Raising a lower bound one three-body moment at a time: two Si–H σ bonds of the molecule CC[SiH3] with its Si–H11 bond stretched to 2.50 Å

The molecule C₂H₈Si (SMILES CC[SiH3], with its heavy atoms numbered from the left), with its Si–H11 bond stretched from 1.46 to 2.50 Å. Bond lengths in Å: Si–H9 1.46. We keep 4 electrons in 4 localized RHF/6-31G* orbitals, and freeze the other 30. Filled in the mean field: 1 = σ(Si–H9), 2 = σ(Si–H11). Empty: 3 = σ*(Si–H11), 4 = σ*(Si–H9).

Let a_p and b_p remove an up and a down electron from orbital p, and E_pq = a_p†a_q + b_p†b_q. Then H = Σ h_pq E_pq + ½ Σ (pq|rs) (E_pq E_rs − δ_qr E_ps) is defined by these rounded integrals, with h_pq = h_qp and (pq|rs) = (qp|rs) = (rs|pq). Any others are set to zero. That can drop small repulsion integrals, apart from their mean field, which we add to h. With that and the rounding, this H is only a model of the active space. Energies are in millihartree.
h11 = −1603, h22 = −1209, h33 = −1045, h44 = −916, h12 = −37, h13 = −26, h14 = 27, h23 = −47, h24 = −48, h34 = −80
(11|11) = 590, (11|22) = 219, (11|33) = 270, (11|44) = 503, (22|22) = 422, (22|33) = 380, (22|44) = 234, (33|33) = 384, (33|44) = 281, (44|44) = 475
(12|12) = 6, (13|13) = 16, (14|14) = 118, (23|23) = 122, (24|24) = 12, (34|34) = 19
(11|12) = −7, (11|13) = −11, (11|14) = −78, (11|23) = 62, (11|24) = 35, (11|34) = 6, (22|12) = 9, (22|13) = 23, (22|14) = 28, (22|23) = −70, (22|24) = −9, (22|34) = 21, (33|12) = 8, (33|13) = 14, (33|14) = 37, (33|23) = −29, (33|24) = −3, (33|34) = 11, (44|12) = −4, (44|13) = −5, (44|14) = −67, (44|23) = 64, (44|24) = 27
(12|13) = 8, (12|14) = 14, (12|23) = 8, (12|24) = 4, (12|34) = 7, (13|14) = 7, (13|24) = 5, (13|34) = 14, (14|23) = 13, (14|24) = −7, (23|24) = 15, (23|34) = −8, (24|34) = 10

E₀ is the lowest energy of this finite-basis H for N↑ = 2 up and N↓ = 2 down electrons. Write u_p = a_p†a_p and d_p = b_p†b_p for the occupations. ⟨H⟩ is linear in the moments, the expectation values of normal-ordered products, which make up the reduced density matrices (RDMs). As H is real, we can take the state to be real, so that a product and its adjoint have the same moment. We also average every state over exchanging up and down, so that ⟨d1⟩ = ⟨u1⟩ and so on. Minimizing ⟨H⟩ over all values of the moments that meet a chosen set of necessary conditions is a semidefinite program, and gives a lower bound (the variational 2-RDM method, or bootstrap).

The N-representability conditions that we impose are:
- Sum rules: ⟨(N↑ − 2)X⟩ = ⟨(N↓ − 2)X⟩ = 0, where X is 1, a_p†a_q or b_p†b_q.
- Products of occupations have the moments of some probability distribution over determinants. Any other moment has the box bounds ±0.5.
- The square O†O has ⟨O†O⟩ ≥ 0 for every real combination O of the operators in a chosen basis, so that their moment matrix ⟨A†B⟩ is positive semidefinite. It has a block for each way of changing N↑ and N↓, up to exchanging them: a†a (with b†b and 1), a†b, aa, ba, a†a†, a†b†, a and a†. Complete blocks give the P (pair), Q (hole pair) and G (particle–hole) conditions.

This H is small enough to diagonalize, so we do that first. To make a trial state, we take the main kets of the exact lowest state, and optimize and round their amplitudes. This trial state, which we don't normalize, gives an upper bound. In its kets, pq creates the singlet pair a_p†b_q† + a_q†b_p†, and pp creates a_p†b_p†.
ψ = 50|11 22⟩ − 13|11 33⟩ − 4|22 44⟩ − 2|11 34⟩ + |11 23⟩ + |33 44⟩
Its energy is U ≈ −3790.350, and its correlation energy, counted from its first ket, is 42. The orbitals hold 1.99, 1.87, 0.13 and 0.02 electrons, each rounded separately. By the gap we mean U minus the lower bound, and by a gain or loss a rise or fall of the lower bound.

Let T be a product that moves one or two electrons, and let Π project on a pattern of occupations of some spin orbitals that T leaves alone, its spectators. The Cauchy–Schwarz inequality gives |⟨ΠT⟩| ≤ √(⟨ΠT†T⟩⟨ΠTT†⟩), which is the condition from a 2×2 moment matrix. For T = a1†a2, say, T†T = u2(1 − u1) and TT† = u1(1 − u2). So the right side has the probabilities of the determinants that ΠT acts on and leads to, and our distribution gives both. With one spectator for a T that moves two electrons, or two for a T that moves one, the left sides for all the patterns share a single new three-body moment z: the average of T times the spectators' occupations. Each confines z to an interval, and if the intervals don't meet, the minimizer is ruled out.

We start with these operators in the basis:
Complete blocks: aa, ba
The bound is then −3973.1.

At each step we add one three-body moment with its inequalities. A candidate's conflict is the highest lower end of its intervals minus the lowest upper end, which is never positive in a true state. We work it out for every new moment whose patterns can all occur. Where it is positive, we shortlist the moments with the largest conflicts, the best by a cheap score that uses ψ, and a few at random. We try each candidate by solving again, and keep the best. Those that we show or work through are picked afterwards: the winner, and a random sample of the others. Choices are made before rounding, and ties or very near ties are broken arbitrarily. Gains, losses and computed bounds follow from the rounded gaps, so a very small gain or loss shows as zero. Moments, matrix entries, weights and other diagnostics are each rounded from unrounded values, so they can disagree in the last digits, or show as zero when small. Numbers are computed in floating point unless they are called proved. Proved bounds are rounded outwards, and the windows between them come from the printed numbers, as do percentages. By the minimizer we mean the optimal moments, taken near their analytic centre if they aren't unique.

Step 1. The gap is 182.7. We try 15 candidates, and show 9.
The off-diagonal moments that lower the minimizer's energy most, relative to ψ, are ⟨d1a2†a3⟩ = −0.31 (0.01 in ψ; coefficient 248 in ⟨H⟩, counting every term with this moment), ⟨d2a2†a3⟩ = 0.18 (0.02 in ψ; coefficient −280 in ⟨H⟩), ⟨u1a2†a3⟩ = −0.11 (0.01 in ψ; coefficient 216 in ⟨H⟩) and ⟨d2a1†a4⟩ = −0.18 (0.00 in ψ; coefficient 112 in ⟨H⟩).
The minimizer's likeliest determinants, leaving out mirror images, have these probabilities (and in ψ): u1u2d1d2 0.76 (0.93), u1u3d1d3 0.073 (0.063), u1u2d1d3 0.045 (0.0004), u1u4d2d3 0.023 (0.0000), u1u4d2d4 0.011 (0.0000), u1u2d3d4 0.0059 (0.0000).
Take T = a2†a3 and z = ⟨u4d2T⟩. The minimizer has ⟨T⟩ = −0.10 (0.01 in ψ; coefficient −188 in ⟨H⟩), ⟨d2T⟩ = 0.18 (0.02 in ψ; coefficient −280 in ⟨H⟩) and ⟨u4T⟩ = 0.01 (0.000 in ψ; coefficient 216 in ⟨H⟩).
For u4 = 1 and d2 = 1, |z| ≤ √(0.0059 × 0) = 0.00.
For u4 = 1 and d2 = 0, |⟨u4T⟩ − z| ≤ √(0 × 0.011) = 0.00, so 0.01 ≤ z ≤ 0.01.
For u4 = 0 and d2 = 1, |⟨d2T⟩ − z| ≤ √(0.045 × 0.76) = 0.18, so 0.00 ≤ z ≤ 0.36.
For u4 = 0 and d2 = 0, |⟨T⟩ − ⟨d2T⟩ − ⟨u4T⟩ + z| ≤ √(0.073 × 0.051) = 0.06, so 0.23 ≤ z ≤ 0.35.
The conflict is 0.23, and adding z gains 45.9.
Other candidates:
T | spectators | conflict | gain
a1†a2 | u3, d2 | 0.52 | 12.2
a1†a2 | u4, d1 | 0.52 | 18.7
a1†a2 | u4, d2 | 0.52 | 12.2
a1†a2 | d1, d3 | 0.51 | 18.7
a1†a2 | d1, d4 | 0.52 | 18.8
a1†a4 | d1, d3 | 0.15 | 27.8
a2†a3 | d1, d2 | 0.43 | 65.0
a1†b3†b2a3 | d1 | 0.036 | 1.8
We keep T = a2†a3 with spectators d1 and d2.

Step 2. The gap is 117.7. We try 15 candidates, and show 9.
(a) Take T = a1†a4 and z = ⟨d1d2T⟩. The minimizer has ⟨T⟩ = −0.08 (0.00 in ψ; coefficient 108 in ⟨H⟩), ⟨d1T⟩ = 0.08 (0.00 in ψ; coefficient −312 in ⟨H⟩) and ⟨d2T⟩ = −0.19 (0.00 in ψ; coefficient 112 in ⟨H⟩).
For d1 = 1 and d2 = 1, |z| ≤ √(0 × 0.82) = 0.00.
For d1 = 1 and d2 = 0, |⟨d1T⟩ − z| ≤ √(0 × 0.10) = 0.00, so 0.08 ≤ z ≤ 0.08.
For d1 = 0 and d2 = 1, |⟨d2T⟩ − z| ≤ √(0.023 × 0.010) = 0.02, so −0.21 ≤ z ≤ −0.17.
For d1 = 0 and d2 = 0, |⟨T⟩ − ⟨d1T⟩ − ⟨d2T⟩ + z| ≤ √(0.0076 × 0) = 0.00, so −0.03 ≤ z ≤ −0.03.
The conflict is 0.25, and adding z gains 25.8.
(b) Take T = a2†b2†b4a4 and z = ⟨u3T⟩. The minimizer has ⟨T⟩ = 0.028 (0.000 in ψ; coefficient 24 in ⟨H⟩).
For u3 = 1, |z| ≤ √(0.0033 × 0) = 0.000.
For u3 = 0, |⟨T⟩ − z| ≤ √(0 × 0.80) = 0.000, so 0.028 ≤ z ≤ 0.028.
The conflict is 0.028, and adding z gains 0.1.
Other candidates:
T | spectators | conflict | gain
a1†a2 | u3, d1 | 0.46 | 18.7
a1†a2 | d1, d4 | 0.49 | 19.5
a1†a2 | d2, d3 | 0.42 | 20.0
a1†a2 | d2, d4 | 0.37 | 16.1
a1†a3 | u2, d1 | 0.22 | 18.6
a1†a4 | d1, d3 | 0.15 | 25.6
a3†b4†b3a4 | u1 | 0.010 | 0.3
We keep T = a1†a4 with spectators d1 and d2.

Step 3. The gap is 91.9. We try 16 candidates, and show 8.
Off the diagonal, the energy is lowered most by ⟨a1†b1†b4a4⟩ = −0.16 (−0.08 in ψ; coefficient 236 in ⟨H⟩), ⟨d2a1†a3⟩ = −0.21 (0.00 in ψ; coefficient 92 in ⟨H⟩), ⟨d1a2†a4⟩ = −0.11 (0.00 in ψ; coefficient 140 in ⟨H⟩) and ⟨d1a1†a2⟩ = 0.5 (0.00 in ψ; coefficient −28 in ⟨H⟩).
(a) Take T = a1†a2 and z = ⟨u3d2T⟩. The minimizer has ⟨T⟩ = 0.05 (0.00 in ψ; coefficient −148 in ⟨H⟩), ⟨u3T⟩ = 0.04 (0.00 in ψ; coefficient 32 in ⟨H⟩) and ⟨d2T⟩ = −0.34 (0.00 in ψ; coefficient 36 in ⟨H⟩).
For u3 = 1 and d2 = 1, |z| ≤ √(0 × 0.052) = 0.00.
For u3 = 1 and d2 = 0, |⟨u3T⟩ − z| ≤ √(0.018 × 0.048) = 0.03, so 0.01 ≤ z ≤ 0.07.
For u3 = 0 and d2 = 1, |⟨d2T⟩ − z| ≤ √(0.026 × 0.0025) = 0.01, so −0.35 ≤ z ≤ −0.33.
For u3 = 0 and d2 = 0, |⟨T⟩ − ⟨u3T⟩ − ⟨d2T⟩ + z| ≤ √(0.0072 × 0) = 0.00, so −0.35 ≤ z ≤ −0.35.
The conflict is 0.36, and adding z gains 14.7.
(b) Take T = a1†a2 and z = ⟨d1d2T⟩. The minimizer has ⟨T⟩ = 0.05 (0.00 in ψ; coefficient −148 in ⟨H⟩), ⟨d1T⟩ = 0.50 (0.00 in ψ; coefficient −28 in ⟨H⟩) and ⟨d2T⟩ = −0.34 (0.00 in ψ; coefficient 36 in ⟨H⟩).
For d1 = 1 and d2 = 1, |z| ≤ √(0.0058 × 0.029) = 0.01.
For d1 = 1 and d2 = 0, |⟨d1T⟩ − z| ≤ √(0.025 × 0.047) = 0.03, so 0.47 ≤ z ≤ 0.53.
For d1 = 0 and d2 = 1, |⟨d2T⟩ − z| ≤ √(0.020 × 0.025) = 0.02, so −0.36 ≤ z ≤ −0.32.
For d1 = 0 and d2 = 0, |⟨T⟩ − ⟨d1T⟩ − ⟨d2T⟩ + z| ≤ √(0.00029 × 0.0017) = 0.00, so 0.11 ≤ z ≤ 0.11.
The conflict is 0.79, and adding z gains 21.6.
Other candidates:
T | spectators | conflict | gain
a1†a2 | d1, d4 | 0.45 | 18.7
a1†a2 | d2, d3 | 0.45 | 20.4
a2†a4 | d1, d2 | 0.25 | 15.9
a1†a4†a3a2 | d3 | 0.0032 | 0.0
a1†b1†b2a2 | u4 | 0.50 | 3.3
a2†b4†b3a3 | u4 | 0.020 | 1.9
We keep T = a1†a2 with spectators d1 and d2.

Step 4. The gap is 70.3. We try 15 candidates, and show 11.
The minimizer's likeliest determinants, leaving out mirror images, have these probabilities (and in ψ): u1u2d1d2 0.81 (0.93), u1u3d1d3 0.044 (0.063), u1u2d1d3 0.034 (0.0004), u1u3d2d3 0.019 (0.0000), u2u4d2d4 0.017 (0.0059), u1u3d3d4 0.0038 (0.0000), u2u4d3d4 0.0037 (0.0000).
(a) Take T = a1†a3 and z = ⟨d1d2T⟩. The minimizer has ⟨T⟩ = 0.05 (0.00 in ψ; coefficient −104 in ⟨H⟩), ⟨d1T⟩ = 0.27 (0.00 in ψ; coefficient −44 in ⟨H⟩) and ⟨d2T⟩ = −0.21 (0.00 in ψ; coefficient 92 in ⟨H⟩).
For d1 = 1 and d2 = 1, |z| ≤ √(0 × 0.81) = 0.00.
For d1 = 1 and d2 = 0, |⟨d1T⟩ − z| ≤ √(0.023 × 0.034) = 0.03, so 0.24 ≤ z ≤ 0.30.
For d1 = 0 and d2 = 1, |⟨d2T⟩ − z| ≤ √(0.0037 × 0.0049) = 0.00, so −0.21 ≤ z ≤ −0.21.
For d1 = 0 and d2 = 0, |⟨T⟩ − ⟨d1T⟩ − ⟨d2T⟩ + z| ≤ √(0.00041 × 0) = 0.00, so 0.01 ≤ z ≤ 0.01.
The conflict is 0.45, and adding z gains 17.2.
(b) Take T = a1†a3 and z = ⟨d2d3T⟩. The minimizer has ⟨T⟩ = 0.05 (0.00 in ψ; coefficient −104 in ⟨H⟩), ⟨d2T⟩ = −0.21 (0.00 in ψ; coefficient 92 in ⟨H⟩) and ⟨d3T⟩ = 0.04 (0.00 in ψ; coefficient 56 in ⟨H⟩).
For d2 = 1 and d3 = 1, |z| ≤ √(0 × 0) = 0.00.
For d2 = 1 and d3 = 0, |⟨d2T⟩ − z| ≤ √(0.0037 × 0.81) = 0.05, so −0.26 ≤ z ≤ −0.16.
For d2 = 0 and d3 = 1, |⟨d3T⟩ − z| ≤ √(0.023 × 0.034) = 0.03, so 0.01 ≤ z ≤ 0.07.
For d2 = 0 and d3 = 0, |⟨T⟩ − ⟨d2T⟩ − ⟨d3T⟩ + z| ≤ √(0 × 0) = 0.00, so −0.22 ≤ z ≤ −0.22.
The conflict is 0.23, and adding z gains 16.9.
Other candidates:
T | spectators | conflict | gain
a1†a3 | u2, d1 | 0.23 | 15.8
a1†a3 | u4, d2 | 0.24 | 15.4
a1†a3 | u4, d3 | 0.021 | 0.1
a1†a3 | d1, d3 | 0.25 | 16.9
a1†a3 | d2, d4 | 0.23 | 15.4
a1†a3†a4a2 | d1 | 0.0037 | 0.1
a1†b1†b2a2 | u4 | 0.49 | 1.3
a1†b2†b1a2 | u3 | 0.48 | 1.4
a1†b4†b2a2 | u4 | 0.0092 | 0.1
We keep T = a1†a3 with spectators d1 and d2.

Step 5. The gap is 53.1. We try 15 candidates, and show 9.
Off the diagonal, the energy is lowered most by ⟨a1†b1†b4a4⟩ = −0.18 (−0.08 in ψ; coefficient 236 in ⟨H⟩), ⟨d1a2†a3⟩ = −0.06 (0.01 in ψ; coefficient 248 in ⟨H⟩), ⟨a2†b2†b3a3⟩ = −0.29 (−0.24 in ψ; coefficient 244 in ⟨H⟩) and ⟨u1a2†a3⟩ = −0.04 (0.01 in ψ; coefficient 216 in ⟨H⟩).
(a) Take T = a2†a4 and z = ⟨d2d3T⟩. The minimizer has ⟨T⟩ = 0.030 (−0.001 in ψ; coefficient −192 in ⟨H⟩), ⟨d2T⟩ = 0.123 (0.00 in ψ; coefficient −36 in ⟨H⟩) and ⟨d3T⟩ = 0.001 (−0.0007 in ψ; coefficient −12 in ⟨H⟩).
For d2 = 1 and d3 = 1, |z| ≤ √(0 × 0.0015) = 0.000.
For d2 = 1 and d3 = 0, |⟨d2T⟩ − z| ≤ √(0.00716 × 0.83) = 0.077, so 0.046 ≤ z ≤ 0.200.
For d2 = 0 and d3 = 1, |⟨d3T⟩ − z| ≤ √(0.0073 × 0.035) = 0.016, so −0.015 ≤ z ≤ 0.017.
For d2 = 0 and d3 = 0, |⟨T⟩ − ⟨d2T⟩ − ⟨d3T⟩ + z| ≤ √(0 × 0) = 0.000, so 0.094 ≤ z ≤ 0.094.
The conflict is 0.094, and adding z gains 6.3.
(b) Take T = a2†b2†b4a3 and z = ⟨d1T⟩. The minimizer has ⟨T⟩ = −0.092 (−0.04 in ψ; coefficient 60 in ⟨H⟩).
For d1 = 1, |z| ≤ √(0 × 0.83) = 0.000.
For d1 = 0, |⟨T⟩ − z| ≤ √(0.0073 × 0.0015) = 0.003, so −0.095 ≤ z ≤ −0.089.
The conflict is 0.089, and adding z gains 1.9.
Other candidates:
T | spectators | conflict | gain
a2†a4 | u1, d1 | 0.094 | 7.7
a2†a4 | u3, d2 | 0.10 | 6.3
a2†a4 | d1, d2 | 0.18 | 7.4
a2†a4 | d1, d3 | 0.094 | 7.5
a1†b2†b1a2 | u3 | 0.47 | 1.1
a1†b2†b1a2 | u4 | 0.47 | 1.1
a2†b2†b3a3 | u4 | 0.070 | 3.9
We keep T = a2†a4 with spectators u1 and d1.

Step 6. The gap is 45.4. We try 15 candidates, and show 11.
Take T = a1†b1†b4a4 and z = ⟨u2T⟩. The minimizer has ⟨T⟩ = −0.169 (−0.08 in ψ; coefficient 236 in ⟨H⟩).
For u2 = 1, |z| ≤ √(0.0101 × 0.842) = 0.092.
For u2 = 0, |⟨T⟩ − z| ≤ √(0.0069 × 0.059) = 0.020, so −0.189 ≤ z ≤ −0.149.
The conflict is 0.057, and adding z gains 2.9.
Other candidates:
T | spectators | conflict | gain
a1†a3 | d2, d3 | 0.0065 | 0.3
a3†a4 | u2, d3 | 0.024 | 1.0
a1†b1†b2a2 | u3 | 0.34 | 0.4
a1†b1†b4a4 | u3 | 0.057 | 2.9
a1†b2†b1a2 | u3 | 0.47 | 2.1
a1†b2†b1a2 | u4 | 0.47 | 2.1
a2†b2†b3a3 | u1 | 0.092 | 5.7
a2†b2†b3a3 | u4 | 0.092 | 5.7
a2†b2†b4a3 | d1 | 0.076 | 0.9
a2†b2†b4a3 | d3 | 0.076 | 0.9
We keep T = a2†b2†b3a3 with spectator u1.

Step 7. The gap is 39.7. We try 15 candidates, and show 8.
Off the diagonal, the energy is lowered most by ⟨a1†b1†b4a4⟩ = −0.17 (−0.08 in ψ; coefficient 236 in ⟨H⟩), ⟨a2†a4⟩ = 0.06 (0.00 in ψ; coefficient −192 in ⟨H⟩), ⟨a3†a4⟩ = 0.035 (0.010 in ψ; coefficient −320 in ⟨H⟩) and ⟨d2a2†a3⟩ = 0.045 (0.019 in ψ; coefficient −280 in ⟨H⟩).
The minimizer's likeliest determinants, leaving out mirror images, have these probabilities (and in ψ): u1u2d1d2 0.86 (0.93), u1u3d1d3 0.075 (0.063), u1u4d2d4 0.0089 (0.0000), u1u2d2d3 0.0054 (0.0000), u2u4d3d4 0.0047 (0.0000), u1u2d1d3 0.0040 (0.0004), u1u2d1d4 0.0028 (0.0000).
(a) Take T = a1†b1†b4a4 and z = ⟨u2T⟩. The minimizer has ⟨T⟩ = −0.167 (−0.08 in ψ; coefficient 236 in ⟨H⟩).
For u2 = 1, |z| ≤ √(0.00585 × 0.86) = 0.071.
For u2 = 0, |⟨T⟩ − z| ≤ √(0.0065 × 0.079) = 0.023, so −0.190 ≤ z ≤ −0.144.
The conflict is 0.073, and adding z gains 3.1.
(b) Take T = a1†b2†b1a3 and z = ⟨d4T⟩. The minimizer has ⟨T⟩ = −0.151 (0.00 in ψ; coefficient 32 in ⟨H⟩).
For d4 = 1, |z| ≤ √(0.00043 × 0.010) = 0.002.
For d4 = 0, |⟨T⟩ − z| ≤ √(0.0043 × 0.0058) = 0.005, so −0.156 ≤ z ≤ −0.146.
The conflict is 0.144, and adding z gains 2.0.
Other candidates:
T | spectators | conflict | gain
a1†b1†b3a3 | u4 | 0.10 | 0.2
a1†b1†b4a3 | u2 | 0.0048 | 0.0
a1†b1†b4a4 | u3 | 0.074 | 3.1
a1†b2†b1a2 | u4 | 0.49 | 2.5
a1†b2†b1a3 | d3 | 0.14 | 2.0
a1†b2†b1a4 | d4 | 0.083 | 3.1
We keep T = a1†b1†b4a4 with spectator u2.

Step 8. The gap is 36.6. We try 17 candidates, and show 10.
(a) Take T = a1†b2†b1a2 and z = ⟨u3T⟩. The minimizer has ⟨T⟩ = −0.50 (0.00 in ψ; coefficient 12 in ⟨H⟩).
For u3 = 1, |z| ≤ √(0.0088 × 0.0062) = 0.01.
For u3 = 0, |⟨T⟩ − z| ≤ √(0.0024 × 0.0051) = 0.00, so −0.50 ≤ z ≤ −0.50.
The conflict is 0.49, and adding z gains 2.8.
(b) Take T = a1†b2†b1a3 and z = ⟨u4T⟩. The minimizer has ⟨T⟩ = −0.145 (0.00 in ψ; coefficient 32 in ⟨H⟩).
For u4 = 1, |z| ≤ √(0.0020 × 0.0051) = 0.003.
For u4 = 0, |⟨T⟩ − z| ≤ √(0.0088 × 0.0047) = 0.006, so −0.151 ≤ z ≤ −0.139.
The conflict is 0.136, and adding z gains 1.7.
Other candidates:
T | spectators | conflict | gain
a1†b1†b3a3 | u2 | 0.12 | 0.5
a1†b1†b4a2 | u3 | 0.11 | 1.4
a1†b1†b4a2 | u4 | 0.11 | 1.4
a1†b1†b4a2 | d2 | 0.087 | 1.0
a1†b2†b1a3 | u2 | 0.14 | 1.7
a1†b2†b1a3 | d3 | 0.14 | 1.7
a2†b2†b4a3 | d3 | 0.10 | 2.4
a1†b4†b2a4 | d1 | 0.00090 | 0.0
We keep T = a1†b2†b1a2 with spectator u3.

Step 9. The gap is 33.8. We try 15 candidates, and show 7.
Off the diagonal, the energy is lowered most by ⟨a1†b1†b4a4⟩ = −0.14 (−0.08 in ψ; coefficient 236 in ⟨H⟩), ⟨d1a2†a3⟩ = −0.02 (0.01 in ψ; coefficient 248 in ⟨H⟩), ⟨a3†a4⟩ = 0.038 (0.010 in ψ; coefficient −320 in ⟨H⟩) and ⟨a2†a4⟩ = 0.05 (0.00 in ψ; coefficient −192 in ⟨H⟩).
(a) Take T = a1†b1†b2a2 and z = ⟨u3T⟩. The minimizer has ⟨T⟩ = 0.33 (0.00 in ψ; coefficient 12 in ⟨H⟩).
For u3 = 1, |z| ≤ √(0.000076 × 0.079) = 0.00.
For u3 = 0, |⟨T⟩ − z| ≤ √(0.011 × 0) = 0.00, so 0.33 ≤ z ≤ 0.33.
The conflict is 0.33, and adding z gains 0.3.
(b) Take T = a1†b1†b4a2 and z = ⟨u4T⟩. The minimizer has ⟨T⟩ = −0.107 (0.00 in ψ; coefficient 56 in ⟨H⟩).
For u4 = 1, |z| ≤ √(0.017 × 0.0022) = 0.006.
For u4 = 0, |⟨T⟩ − z| ≤ √(0 × 0.093) = 0.000, so −0.107 ≤ z ≤ −0.107.
The conflict is 0.101, and adding z gains 1.0.
Other candidates:
T | spectators | conflict | gain
a1†a3 | d1, d4 | 0.0072 | 0.3
a1†b1†b2a2 | u4 | 0.33 | 0.3
a1†b2†b1a3 | u2 | 0.22 | 3.6
a2†b2†b4a3 | d1 | 0.11 | 2.8
a2†b4†b3a4 | u3 | 0.0024 | 0.0
We keep T = a1†b2†b1a3 with spectator u2.

Step 10. The gap is 30.2. We try 15 candidates, and show 7.
The minimizer's likeliest determinants, leaving out mirror images, have these probabilities (and in ψ): u1u2d1d2 0.83 (0.93), u1u3d1d3 0.081 (0.063), u2u4d2d4 0.013 (0.0059), u1u2d1d3 0.0077 (0.0004), u1u4d2d3 0.0065 (0.0000), u1u2d2d3 0.0052 (0.0000), u1u3d2d4 0.0052 (0.0000).
(a) Take T = a2†a3 and z = ⟨d2d3T⟩. The minimizer has ⟨T⟩ = −0.012 (0.014 in ψ; coefficient −188 in ⟨H⟩), ⟨d2T⟩ = 0.020 (0.0185 in ψ; coefficient −280 in ⟨H⟩) and ⟨d3T⟩ = −0.005 (−0.00482 in ψ; coefficient −116 in ⟨H⟩).
For d2 = 1 and d3 = 1, |z| ≤ √(0.0038 × 0.0052) = 0.004.
For d2 = 1 and d3 = 0, |⟨d2T⟩ − z| ≤ √(0.0170 × 0.844) = 0.120, so −0.100 ≤ z ≤ 0.140.
For d2 = 0 and d3 = 1, |⟨d3T⟩ − z| ≤ √(0.086 × 0.0170) = 0.038, so −0.043 ≤ z ≤ 0.033.
For d2 = 0 and d3 = 0, |⟨T⟩ − ⟨d2T⟩ − ⟨d3T⟩ + z| ≤ √(0 × 0.0022) = 0.000, so 0.027 ≤ z ≤ 0.027.
The conflict is 0.023, and adding z gains 4.5.
(b) Take T = a2†b2†b4a3 and z = ⟨u4T⟩. The minimizer has ⟨T⟩ = −0.122 (−0.04 in ψ; coefficient 60 in ⟨H⟩).
For u4 = 1, |z| ≤ √(0.00086 × 0.0012) = 0.001.
For u4 = 0, |⟨T⟩ − z| ≤ √(0.00204 × 0.83) = 0.041, so −0.163 ≤ z ≤ −0.081.
The conflict is 0.080, and adding z gains 1.7.
Other candidates:
T | spectators | conflict | gain
a1†b1†b3a3 | u2 | 0.20 | 1.3
a1†b1†b4a2 | u4 | 0.076 | 0.5
a1†b2†b4a2 | u4 | 0.060 | 0.2
a2†b2†b4a3 | d1 | 0.12 | 3.1
a2†b2†b4a4 | u1 | 0.094 | 0.7
We keep T = a2†a3 with spectators d2 and d3.

With 10 three-body moments, the bound is −3816.02 and the gap is 25.67. We stop here to keep the program small. This is what each of the earlier moments is now worth:
T | spectators | gain when added | loss if removed now
a2†a3 | d1, d2 | 65.0 | 0.00
a1†a4 | d1, d2 | 25.8 | 30.9
a1†a2 | d1, d2 | 21.6 | 29.2
a1†a3 | d1, d2 | 17.2 | 18.7
a2†a4 | u1, d1 | 7.7 | 8.9
a2†b2†b3a3 | u1 | 5.7 | 8.5
a1†b1†b4a4 | u2 | 3.1 | 5.0
a1†b2†b1a2 | u3 | 2.8 | 5.0
a1†b2†b1a3 | u2 | 3.6 | 3.43
Adding all the 230 other such moments whose patterns can all occur would leave a gap of 6.03.
For comparison, complete P, Q and G conditions with our distribution over determinants but none of these inequalities would leave a gap of 1.968. Adding the T1 and T2 conditions as well, ⟨O†O + OO†⟩ ≥ 0 for every cubic O, would leave 1.412.

The sum-of-squares certificate for the conditions that we chose, rounded to rational numbers and verified in exact arithmetic, proves E₀ ≥ −3816.03.

With the trial state, we have proved −3816.03 ≤ E₀ ≤ −3790.34, a window of 25.69, or 61% of ψ's correlation energy. Our earlier diagonalization gave E₀ ≈ −3791.76, so the lower bound is off by 24.27 and the upper by 1.42.